Effective mass along ∇z from the ground state's density, in a hexagonal lattice with space group P6/mcc

In the infinite continuum, H = −∇² + (∇²√ρ)/√ρ has ground state √ρ, where

ρ = 1 − 0.3 C₁ + 0.2 C₂
C₁ = cos x + cos y + cos(x − y)
C₂ = [cos(3x − 2y) − cos(3x − y) − cos(2x − 3y) + cos(2x + y) + cos(x − 3y) − cos(x + 2y)] cos z

The coordinates are the phases of the reciprocal basis vectors, in which ∇² = ∂x² + ∂x∂y + ∂y² + 0.5∂z². For small k along ∇z the lowest band is φ|k|². Bound φ = m/m*, which is also a mean-field condensate's superfluid fraction at this density.

Bounds are rounded outwards (lower ones down, upper ones up). Percentages come from the printed numbers.

For periodic u, the state √ρ exp(iκ(z + u)) has energy κ²J, where J = ⟨ρ|∇(z + u)|²⟩ is a mean over the cell. The best u is exact to order κ², so φ = min J/0.5. Subdividing the cell proves 0.09 ≤ ρ ≤ 1.99, so φ ≥ 0.09. By Cauchy–Schwarz, any conserved current also gives a lower bound. A uniform one gives φ ≥ 1/⟨1/ρ⟩ ≥ 0.69, and straight streamlines (Leggett) the mean of each line's harmonic mean, φ ≥ 0.93. At fixed z, ρ averages to 1, so no u(z) improves on φ ≤ 1.

Any u has a residual r = ∇·ρ∇(z + u), and correcting it would lower J by exactly ⟨r (−∇·ρ∇)⁻¹ r⟩. Replacing ρ there by its extremes puts the minimum between J − R/0.09 and J − R/1.99, where R = ⟨r (−∇²)⁻¹ r⟩. These twelve waves are needed, with −∇²f = tf:

wave | t | mean square
f₁ = [cos(3x − 2y) − cos(3x − y) − cos(2x − 3y) + cos(2x + y) + cos(x − 3y) − cos(x + 2y)] sin z | 7.5 | 3/2
f₂ = sin 2z | 2 | 1/2
f₃ = [cos x + cos y + cos(x − y)] sin 2z | 3 | 3/4
f₄ = [cos(2x − y) + cos(x − 2y) + cos(x + y)] sin 2z | 5 | 3/4
f₅ = [cos(3x − 2y) + cos(3x − y) + cos(2x − 3y) + cos(2x + y) + cos(x − 3y) + cos(x + 2y)] sin 2z | 9 | 3/2
f₆ = [cos(4x − 3y) − cos(4x − y) − cos(3x − 4y) + cos(3x + y) + cos(x − 4y) − cos(x + 3y)] sin z | 13.5 | 3/2
f₇ = [cos(4x − 2y) + cos(2x − 4y) + cos(2x + 2y)] sin 2z | 14 | 3/4
f₈ = [cos 4x + cos 4y + cos(4x − 4y)] sin 2z | 18 | 3/4
f₉ = [cos(5x − 4y) + cos(5x − y) + cos(4x − 5y) + cos(4x + y) + cos(x − 5y) + cos(x + 4y)] sin 2z | 23 | 3/2
f₁₀ = [cos 5x + cos 5y + cos(5x − 5y)] sin 2z | 27 | 3/4
f₁₁ = [cos(6x − 3y) + cos(3x − 6y) + cos(3x + 3y)] sin 2z | 29 | 3/4
f₁₂ = [cos(6x − 4y) + cos(6x − 2y) + cos(4x − 6y) + cos(4x + 2y) + cos(2x − 6y) + cos(2x + 4y)] sin 2z | 30 | 3/2

∇z·∇C₁ = 0 and ∇z·∇C₂ = −0.5 f₁. So u = 0 has r = −0.1 f₁ and R = 0.1²×(3/2)/7.5 ≈ 0.002000, giving 0.9555 ≤ φ ≤ 0.9980. Next vary u in f₁.

−∇·(C₁∇f₁) = −(7/2) f₁ + 5 f₆
−∇·(C₂∇f₁) = (3/2) f₂ − (3/4) f₃ − (5/4) f₄ + (9/4) f₅ − (7/2) f₇ − (9/2) f₈ + (23/4) f₉ − (27/4) f₁₀ − (29/4) f₁₁ + (15/4) f₁₂

With coefficient c₁, J = 0.5 + 0.3 c₁ + 12.825 c₁². Near its minimum, u = −0.012 f₁ has J ≈ 0.49825 and
r = 0.0026 f₁ + 0.0036 f₂ − 0.0018 f₃ − 0.003 f₄ + 0.0054 f₅ − 0.018 f₆ − 0.0084 f₇ − 0.0108 f₈ + 0.0138 f₉ − 0.0162 f₁₀ − 0.0174 f₁₁ + 0.009 f₁₂.
Then R ≈ 8.78×10⁻⁵ (its largest parts being 41% from f₆, 14% from f₉ and 8.9% from f₁₁), so 0.9945 ≤ φ ≤ 0.9965. The best u has the symmetry of ∇z·∇ρ, and all such waves up to a cutoff give:

symmetrized waves in u | J/0.5 ≤ | φ ≥ | φ ≤ | width/(1 − φ) | time
5 with t ≤ 7.5 | 0.9965 | 0.9947 | 0.9965 | 49% | 1 ms
11 with t ≤ 11.5 | 0.9965 | 0.9948 | 0.9964 | 43% | 0.9 ms
27 with t ≤ 21 | 0.99639 | 0.99568 | 0.99636 | 18% | 1 ms
60 with t ≤ 37 | 0.996329 | 0.996261 | 0.996326 | 1.8% | 2 ms
132 with t ≤ 61.5 | 0.9963226 | 0.9963142 | 0.9963223 | 0.22% | 3 ms
292 with t ≤ 103.5 | 0.99632185 | 0.99632113 | 0.99632182 | 0.019% | 6 ms
469 with t ≤ 143 | 0.99632179 | 0.99632167 | 0.99632179 | 0.0033% | 14 ms

So 1.00369178 ≤ m*/m ≤ 1.00369192. Second order in ρ − 1 gives 1 − 0.002000/0.5, which is provably too low, by about 8.7% of 1 − φ. Along ∇x, φ lies in [0.88676, 0.88738], so that direction is heavier.

Changing the modulation gives:

ρ | second order | certified φ
1 − 0.15 C₁ + 0.1 C₂ | 0.99900 | [0.99905, 0.99906]
1 + 0.15 C₁ − 0.1 C₂ | 0.99900 | [0.99890, 0.99891]
1 + 0.2 C₂ | 0.99600 | [0.99585, 0.99586]
1 − 0.3 C₁ | 1 | 1